Onsager's bound with moving nuclei: two of charge 6 and mass 1/2, with four of charge −1

In the 3D continuum and in atomic units, two particles of mass 1/2 and charge 6 and four of mass 1 and charge −1 interact by Coulomb forces alone. No exchange symmetry is imposed. Bound E, the bottom of the spectrum at zero total momentum.

Final and intermediate bounds are rounded outwards (lower ones down, upper ones up), with their coefficients rounded in the safe direction. Gaps come from the printed bounds.

1. Equal shares. Drop the repulsions, and let each particle split its kinetic energy equally among its attractive pairs. Each of the 8 pairs is a hydrogen atom, ak² − 6/r ≥ −36/(4a), where k is conjugate to r and a = 1/4 + 1/4 = 1/2. So E ≥ −288/(4·(1/2)) = −144.

2. Tuned shares. Write the momenta as Q/2 + uᵢ for the positive particles and −Q/4 + vⱼ for the negative ones, where Σ uᵢ = Σ vⱼ = 0. Let S = Σ uᵢ² and S′ = Σ vⱼ². The commutators of rᵢⱼ with uᵢ, −vⱼ and Q are 1/2, 3/4 and 1 times the canonical one. The kinetic energy is S + S′/2 + 5Q²/8. Since (1/2)·0.553 + (3/4)·0.553 + 0.30875 = 1, k = 0.553uᵢ − 0.553vⱼ + 0.30875Q is conjugate to rᵢⱼ, and Σ k² ≤ 1.2233S + 0.61162S′ + 0.76262Q². With a = 0.817, aΣ k² is at most the kinetic energy, term by term, so E ≥ −288/(4·0.817) = −72000/817 ≥ −88.13.

3. Onsager's argument. Split 1/r = w + s with s = δ/(e^(δr) − 1). At wavenumber cδ, w's Fourier transform is proportional to 1/c² − Σ 2n/(n² + c²)², which is positive (Mathieu). So Σ qᵢqⱼw ≥ 0 with i = j included, and w(0) = δ/2. The w terms of all pairs are at least −(2·36 + 4)δ/4. Of the s terms keep only the attractions, with the last step's a and Hulthén's ak² − 6s ≥ −(6 − aδ)²/(4a):
E ≥ −8(6 − 0.817δ)²/(4·0.817) − 19δ ≥ −88.13 + 5δ − 1.634δ². At δ = 1.5, E ≥ −84.31.

4. A trial state. Form two separate atoms. In a product of e^(−ζr) about a nucleus, the recoil's cross terms vanish, and the reduced mass is 1/3. Each pair repels by 5ζ/8.
With two particles attached, the energy 3ζ² − 12ζ + 5ζ/8 is −8281/768 at ζ = 91/48.
So E ≤ −2·(8281/768) = −8281/384 ≤ −21.56.

Result: −84.31 ≤ E ≤ −21.56. Relative to the trial state's total binding, 21.56, the gaps are 568% (equal shares), 309% (tuned shares) and 291% (Onsager).

Second case. Two particles of mass 2 and charge 6 and four of mass 1 and charge −1 interact by Coulomb forces alone.

1. Equal shares. Each of the 8 pairs is a hydrogen atom, ak² − 6/r ≥ −36/(4a), where k is conjugate to r and a = 1/16 + 1/4 = 5/16. So E ≥ −288/(4·(5/16)) = −230.4.

2. Tuned shares. The kinetic energy is S/4 + S′/2 + Q²/4. Since (1/2)·0.369 + (3/4)·0.739 + 0.26125 = 1, k = 0.369uᵢ − 0.739vⱼ + 0.26125Q is conjugate to rᵢⱼ, and Σ k² ≤ 0.54465S + 1.0923S′ + 0.54602Q². With a = 0.457, aΣ k² is at most the kinetic energy, term by term, so E ≥ −288/(4·0.457) = −72000/457 ≥ −157.6.

3. Onsager's argument. The w terms of all pairs are at least −(2·36 + 4)δ/4.
E ≥ −8(6 − 0.457δ)²/(4·0.457) − 19δ ≥ −157.6 + 5δ − 0.914δ². At δ = 2.7, E ≥ −150.8.

4. A trial state. Form two separate atoms. In a product of e^(−ζr) about a nucleus, the recoil's cross terms vanish, and the reduced mass is 2/3. Each pair repels by 5ζ/8.
With two particles attached, the energy 3ζ²/2 − 12ζ + 5ζ/8 is −8281/384 at ζ = 91/24.
So E ≤ −2·(8281/384) = −8281/192 ≤ −43.1.

Result: −150.8 ≤ E ≤ −43.1. Relative to the trial state's total binding, 43.1, the gaps are 435% (equal shares), 266% (tuned shares) and 250% (Onsager).

Third case. Two particles of mass 4 and charge 6 and four of mass 1 and charge −1 interact by Coulomb forces alone.

1. Equal shares. Each of the 8 pairs is a hydrogen atom, ak² − 6/r ≥ −36/(4a), where k is conjugate to r and a = 1/32 + 1/4 = 9/32. So E ≥ −288/(4·(9/32)) = −256.

2. Tuned shares. The kinetic energy is S/8 + S′/2 + 3Q²/16. Since (1/2)·0.287 + (3/4)·0.811 + 0.24825 = 1, k = 0.287uᵢ − 0.811vⱼ + 0.24825Q is conjugate to rᵢⱼ, and Σ k² ≤ 0.32948S + 1.3155S′ + 0.49303Q². With a = 0.379, aΣ k² is at most the kinetic energy, term by term, so E ≥ −288/(4·0.379) = −72000/379 ≥ −190.0.

3. Onsager's argument. The w terms of all pairs are at least −(2·36 + 4)δ/4.
E ≥ −8(6 − 0.379δ)²/(4·0.379) − 19δ ≥ −190.0 + 5δ − 0.758δ². At δ = 3.3, E ≥ −181.8.

4. A trial state. Form two separate atoms. In a product of e^(−ζr) about a nucleus, the recoil's cross terms vanish, and the reduced mass is 0.8. Each pair repels by 5ζ/8.
With two particles attached, the energy 5ζ²/4 − 12ζ + 5ζ/8 is −25.878125 at ζ = 4.55.
So E ≤ −2·25.878125 ≤ −51.7.

Result: −181.8 ≤ E ≤ −51.7. Relative to the trial state's total binding, 51.7, the gaps are 395% (equal shares), 268% (tuned shares) and 252% (Onsager).

Fourth case. Two particles of mass 10 and charge 6 and four of mass 1 and charge −1 interact by Coulomb forces alone.

1. Equal shares. Each of the 8 pairs is a hydrogen atom, ak² − 6/r ≥ −36/(4a), where k is conjugate to r and a = 1/80 + 1/4 = 0.2625. So E ≥ −288/(4·0.2625) = −1920/7 ≥ −274.3.

2. Tuned shares. The kinetic energy is S/20 + S′/2 + 0.15Q². Since (1/2)·0.197 + (3/4)·0.881 + 0.24075 = 1, k = 0.197uᵢ − 0.881vⱼ + 0.24075Q is conjugate to rᵢⱼ, and Σ k² ≤ 0.15524S + 1.5524S′ + 0.46369Q². With a = 0.322, aΣ k² is at most the kinetic energy, term by term, so E ≥ −288/(4·0.322) = −36000/161 ≥ −223.7.

3. Onsager's argument. The w terms of all pairs are at least −(2·36 + 4)δ/4.
E ≥ −8(6 − 0.322δ)²/(4·0.322) − 19δ ≥ −223.7 + 5δ − 0.644δ². At δ = 3.9, E ≥ −214.0.

4. A trial state. Form two separate atoms. In a product of e^(−ζr) about a nucleus, the recoil's cross terms vanish, and the reduced mass is 10/11. Each pair repels by 5ζ/8.
With two particles attached, the energy 1.1ζ² − 12ζ + 5ζ/8 is −41405/1408 at ζ = 455/88.
So E ≤ −2·(41405/1408) = −41405/704 ≤ −58.8.

Result: −214.0 ≤ E ≤ −58.8. Relative to the trial state's total binding, 58.8, the gaps are 366% (equal shares), 280% (tuned shares) and 264% (Onsager).